Two qubits with XY exchange, and one mode with transverse coupling

With Pauli matrices X, Y, Z and an untruncated oscillator a, in units of a's quantum,
H = 0.5(Z₁ + Z₂) + 0.5(X₁X₂ + Y₁Y₂) + a†a + 0.6(X₁ − X₂)(a + a†).
Bound the ground energy E from below, by sums of squares and by constraints on the ground state's moments.

Bounds are rounded outwards (lower ones down, upper ones up). Gaps and percentages come from the printed numbers, unless stated otherwise.

H is real and commutes with Z₁Z₂(−1)^(a†a) and the relabelling (2 → 1, 1 → 2, a → −a). A Ritz state with up to 16 quanta gives E ≤ −2.13121586, which is S ≈ 1.13 below the uncoupled level at −1.000. Dropping the square A†A with A = 0.6(X₁ − X₂) + a leaves −0.72 + 0.5(Z₁ + Z₂) + 1.22X₁X₂ + 0.5Y₁Y₂, so E ≥ −2.4400, a gap of 0.27 S.

Any other squares A†A may be dropped too, if what remains acts on the qubits alone. Letting A combine a, a† and qubit operators of the same symmetry gives −2.2021, closing 77% of that gap. Further terms in A, the best pair first, with the runners-up in brackets:
Z₁Z₂a and Z₁Z₂a†: −2.1504, 94% closed (in their place, the pair with Y₁Y₂a would reach about −2.1533 and that with X₁X₂a −2.2002).

Rounded, such a certificate is H = R + Σ Qᵢⱼvᵢ†vⱼ, with Q positive semidefinite and given by its lower triangle:
v = (X₁ − X₂, i(Y₁ − Y₂), X₁Z₂ − Z₁X₂, i(Y₁Z₂ − Z₁Y₂), a, a†, Z₁Z₂a, Z₁Z₂a†),
Q = [0.196; −0.067, 0.095; 0.036, −0.087, 0.095; −0.068, 0.036, −0.067, 0.196; 0.276, −0.031, −0.031, −0.024, 0.482; 0.024, −0.031, 0.031, −0.024, 0, 0.018; −0.024, −0.031, −0.031, 0.276, 0.017, 0, 0.482; −0.024, 0.031, −0.031, 0.024, 0, −0.017, 0, 0.018].
Expanding reproduces H's terms with oscillators, here up to adjoints and relabelling:
X₁a: 0.276 + 0.024 + 0.276 + 0.024 = 0.6
a†a: 0.482 + 0.018 + 0.482 + 0.018 = 1
iY₁a: 0.031 − 0.031 + 0.031 − 0.031 = 0
X₁Z₂a: −0.031 + 0.031 − 0.031 + 0.031 = 0
iY₁Z₂a: 0.024 − 0.024 + 0.024 − 0.024 = 0
Z₁Z₂a†a: 2·0.017 − 2·0.017 = 0
What remains is R = −1.2 + 0.088(Z₁ + Z₂) + 0.936X₁X₂ + 0.608Y₁Y₂ − 0.586Z₁Z₂, whose lowest eigenvalue gives E ≥ −2.159. This short version closes 91% of the first gap.

Allowing every A that is linear in the oscillator is the same as minimizing ⟨H⟩ over moments of degree 2 with all ⟨A†A⟩ ≥ 0, and gives −2.1504. An eigenstate also has ⟨[H, O]⟩ = 0, which that optimum violates. Of the most violated cases, these four gain most, with shares from unrounded bounds:
[H, X₁a] = −0.6 + 0.6X₁X₂ − X₁a + iY₁a − iZ₁Y₂a has the mean 0.061. Imposed alone, it closes 20% of what is left.
[H, X₁X₂a²] = 1.2(X₁a − X₂a) − 2X₁X₂a² + i(X₁Y₂a² + Y₁X₂a²) has the mean −0.11. Imposed alone, it closes 4.4% of what is left.
[H, X₁Z₂a] = −0.6Z₂ + 0.6iX₁Y₂ − iY₂a − X₁Z₂a + iY₁Z₂a + 1.2i(X₁Y₂a² + X₁Y₂a†a) has the mean −0.015. Imposed alone, it closes under 1% of what is left.
[H, iY₁Z₂a] = −0.6(Y₁Y₂ + Z₁Z₂) − X₂a + X₁Z₂a − iY₁Z₂a − 1.2(Y₁Y₂a² + Y₁Y₂a†a + Z₁Z₂a² + Z₁Z₂a†a) has the mean 0.061. Imposed alone, it closes under 1% of what is left.
A ground state has ⟨O†[H, O]⟩ ≥ 0 as well, since O cannot lower its energy. One case limits the fourth moment:
O = a²: ⟨1.2(X₁a†²a − X₂a†²a) + 2a†²a²⟩ ≤ 0.

In the table O runs over the products whose commutator fits the degree, and ⟨Oᵢ†[H, Oⱼ]⟩ is a positive matrix.
constraints | moments | lower bound | gap/S | time
degree 2: squares | 19 | −2.1504 | 0.017 | 10 ms
and [H, O] | 19 | −2.1338 | 0.0023 | 10 ms
and O†[H, O] | 19 | −2.1338 | 0.0023 | 30 ms
degree 4: squares alone | 44 | −2.1504 | 0.017 | 30 ms
and O†[H, O] for O = a² | 44 | −2.1328 | 0.0014 | 20 ms
and [H, O] | 44 | −2.13158 | 3.2e-4 | 30 ms
and O†[H, O] | 44 | −2.13121687* | 8.9e-7 | 80 ms
*Proved, but the solver was too inaccurate to tell whether these constraints give more.
Squares of degree 4 alone gain nothing, as their quartic terms cannot cancel. The solver's residuals are bounded with the ground state's ‖aᵏψ‖ ≤ 1.2ᵏ, which follows from taking those powers for O. Maximizing ⟨H⟩ under the last row's constraints gives E ≤ −2.1293 with no trial state.

With ⟨H⟩ held below the Ritz bound, the sixth row encloses these moments of the equal mixture of ground states:
moment | first row's optimum (uncertified) | proved
⟨Z₁⟩ | −0.169 | [−0.218, −0.213]
⟨X₁X₂⟩ | −0.958 | [−0.938, −0.935]
⟨Y₁Y₂⟩ | −0.315 | [−0.249, −0.243]
⟨X₁a⟩ | −1.084 | [−1.069, −1.066]
⟨a²⟩ | 1.301 | [1.280, 1.283]
⟨a†a⟩ | 1.257 | [1.235, 1.240]